Free energy of the three-state Potts ferromagnet on a two-dimensional net with coordination 5 and 8

The infinite net has sites A, B and C in each cell (x,y). The bonds are A–B, A–B(−1,0), A–C, A–C(0,−1), A–C(−1,−1), B–C, B–C(1,0), B–C(0,−1), C–C(0,1) and their translates, where a bare letter means cell 0. Each site has one of the colours a, b, c, and δᵢⱼ is 1 for equal colours and 0 otherwise. The Boltzmann weight has a factor (3/2)^δᵢⱼ for each bond. Z sums these weights on a box of N sites with free boundaries. Bound p = lim (ln Z)/N, which is −βf per site.

Bounds are rounded outwards (lower ones down, upper ones up). Gaps and percentages come from the printed numbers.

The best product state found is uniform. By Gibbs–Bogoliubov, p is at least any state's entropy plus its mean log weight, here ln 3 + ln(3/2), so p ≥ 1.5040.

Order the sites by y, then x, then letter, and write the weight as a product of one factor W per site, which depends on that site and on a few earlier ones, its shield. Summing over the last site turns its W into a number R(shield), and so on backwards, so each site multiplies Z by between min R and max R. Moving a positive factor from some sites in one W to their translates in another leaves p unchanged, and can make R more even. Each site is numbered 0, and its shield 1, 2, … is the first k of its list, but always includes those before the semicolon, with which it interacts.
A: B(−1,0), C(0,−1), C(−1,−1); C(1,−1), C(−1,0), C(2,−1), C(−2,0), C(3,−1)
B: A, C(0,−1); C(1,−1), B(−1,0), C(−1,0), C(2,−1), C(−2,0), C(3,−1)
C: B, A, B(−1,0), C(0,−1); C(−1,0), C(1,−1), C(−2,0), C(2,−1)
Shield states are listed up to permuting the colours.

With nothing moved, only the sites that interact with site 0 matter.
A: W = (3/2)^(δ₀₁ + δ₀₂ + δ₀₃), so R(aaa) = 27/8 + 2 = 43/8, R(aab) = R(aba) = R(abb) = 9/4 + 3/2 + 1 = 19/4, R(abc) = 3×3/2 = 9/2.
B: W = (3/2)^(δ₀₁ + δ₀₂), so R(aa) = 9/4 + 2 = 17/4, R(ab) = 2×3/2 + 1 = 4.
C: W = (3/2)^(δ₀₁ + δ₀₂ + δ₀₃ + δ₀₄), so R(aaaa) = 81/16 + 2 = 113/16, R(aaab) = R(aaba) = R(abaa) = R(abbb) = 27/8 + 3/2 + 1 = 47/8, R(aabb) = R(abab) = R(abba) = 2×9/4 + 1 = 11/2, and otherwise R = 21/4.
Hence 9/2 × 4 × 21/4 ≤ e^(3p) ≤ 43/8 × 17/4 × 113/16, and 1.516 ≤ p ≤ 1.695.

At k = 2, move factors from 1,3 of A to 0,2 of B; 1,2 of B to 0,2 of A; 2,3 of C to 0,1 of A; 1,2 of C to 0,1 of B and 1,4 of C to 0,2 of B.
A: W = (3/2)^(δ₀₁ + δ₀₂ + δ₀₃) · (15/16)^δ₁₃ · (10/9)^δ₀₂ · (15/14)^δ₀₁, so R(aaa) = 3375/896 + 2×15/16 = 5055/896, R(aab) = 75/28 + 3/2 + 1 = 145/28, R(aba) = 2025/896 + 25/16 + 15/16 = 4265/896, R(abb) = 45/28 + 5/2 + 1 = 143/28, R(abc) = 45/28 + 5/3 + 3/2 = 401/84.
B: W = (3/2)^(δ₀₁ + δ₀₂) · (16/15)^δ₀₂ · (9/10)^(−δ₀₁ + δ₁₂) · (12/11)^δ₀₂, so R(aa) = 144/55 + 2×9/10 = 243/55, R(ab) = 5/3 + 96/55 + 1 = 728/165.
C: W = (3/2)^(δ₀₁ + δ₀₂ + δ₀₃ + δ₀₄) · (14/15)^δ₂₃ · (9/10)^δ₁₂ · (11/12)^δ₁₄, so R(aaaa) = 5.438, R(aaab) = 4.935, R(aaba) = 4.847, R(aabb) = 4.950, R(aabc) = 4.725, R(abaa) = 5.385, R(abab) = 2×2.250 + 1 = 5.500, R(abac) = R(abcb) = R(abcc) = 5.250, R(abba) = 2×1.925 + 0.856 = 4.706, R(abbb) = 5.483, R(abbc) = 4.900, R(abca) = 4.813.
Hence, rounding outwards, 4265/896 × 728/165 × 4.705 ≤ e^(3p) ≤ 5055/896 × 243/55 × 5.500, and 1.531 ≤ p ≤ 1.641.

At k = 5, move factors from 1,2 of A to 0,3 of B; 1,3 of A to 0,2 of B; 2,3 of A to 0,5 of C; 1,2 of B to 0,2 of A; 2,3 of C to 0,1 of A; 1,2 of C to 0,1 of B and 1,4 of C to 0,2 of B.
A: W = (3/2)^(δ₀₁ + δ₀₂ + δ₀₃) · (10/11)^δ₁₂ · (13/14)^δ₁₃ · (12/13)^(−δ₀₁ + δ₂₃) · (10/9)^δ₀₂. The 41 sums run from R(aaaaa) = 975/308 + 2×60/77 = 1455/308 to R(abcaa) = 13/8 + 5/3 + 3/2 = 115/24.
B: W = (3/2)^(δ₀₁ + δ₀₂) · (11/10)^δ₀₃ · (14/13)^δ₀₂ · (9/10)^δ₁₂ · (9/8)^δ₀₁ · (13/12)^δ₀₂. The 41 sums run from R(abcaa) = 1.688 + 1.750 + 1.100 = 4.538 to R(aaaaa) = 2.924 + 2×0.900 = 4.724.
C: W = (3/2)^(δ₀₁ + δ₀₂ + δ₀₃ + δ₀₄) · (13/12)^(δ₀₅ − δ₁₄ − δ₂₃) · (8/9)^δ₁₂. The 41 sums run from R(abbac) = 2×324/169 + 12/13 = 804/169 to R(ababa) = 39/16 + 9/4 + 1 = 91/16.
Hence, rounding outwards, 1455/308 × 4.537 × 804/169 ≤ e^(3p) ≤ 115/24 × 4.724 × 91/16, and 1.541 ≤ p ≤ 1.620.

Next, arbitrary moved factors are optimized for each side separately, the lower one by a local search. The upper bound is then the Markov entropy decomposition, which replaces the entropy per site by that of a site given its shield. Gaps are relative to Δ = p − 1.5041, the gain over uniformly random states, which is 0.0728 at the midpoint of the best bounds.
k | shield states | p ≥ | p ≤ | gap/Δ | time
2 | 21 | 1.541 | 1.618 | 106% | 0.06 s
3 | 24 | 1.552 | 1.616 | 88% | 0.05 s
4 | 42 | 1.561 | 1.604 | 59% | 0.06 s
5 | 123 | 1.572 | 1.584 | 16% | 0.09 s
6 | 366 | 1.5756 | 1.5787 | 4.3% | 0.1 s
7 | 1,095 | 1.5763 | 1.5779 | 2.2% | 1 s
8 | 3,282 | 1.57676 | 1.57707 | 0.43% | 17 s

Adding C(3,−1) for A, C(3,−1) for B and C(2,−1) for C at k = 8 divides the gap by 5.2, while adding C(1,−1) for B at k = 3 removes 17% of it. The Bethe approximation, 1.5611, lies 22% of Δ below the best lower bound. At k = 6, the upper bound is 1.695 with nothing moved, no better with one-site factors, 1.5827 with pairs, 1.5794 with triples and 1.5787 with four-site factors, as with all factors.

The local distribution that attains the k = 8 upper bound has, uncertified, ⟨δᵢⱼ⟩ = 0.477, against 0.333 in the product state. With the weight (3/2)^(δᵢⱼ) changed to w^(δᵢⱼ), the bounds on p are these.
w | product state ≥ | k = 6 ≥ | k = 6 ≤
8/7 | 1.232 | 1.238573 | 1.238586
5/4 | 1.321 | 1.34078 | 1.34092
4/3 | 1.386 | 1.41935 | 1.41981
3/2 | 1.504 | 1.5756 | 1.5787
5/3 | 1.666 | 1.732 | 1.746
2 | 2.126 | 2.1323 | 2.1400
3 | 3.301 | 3.30157 | 3.30171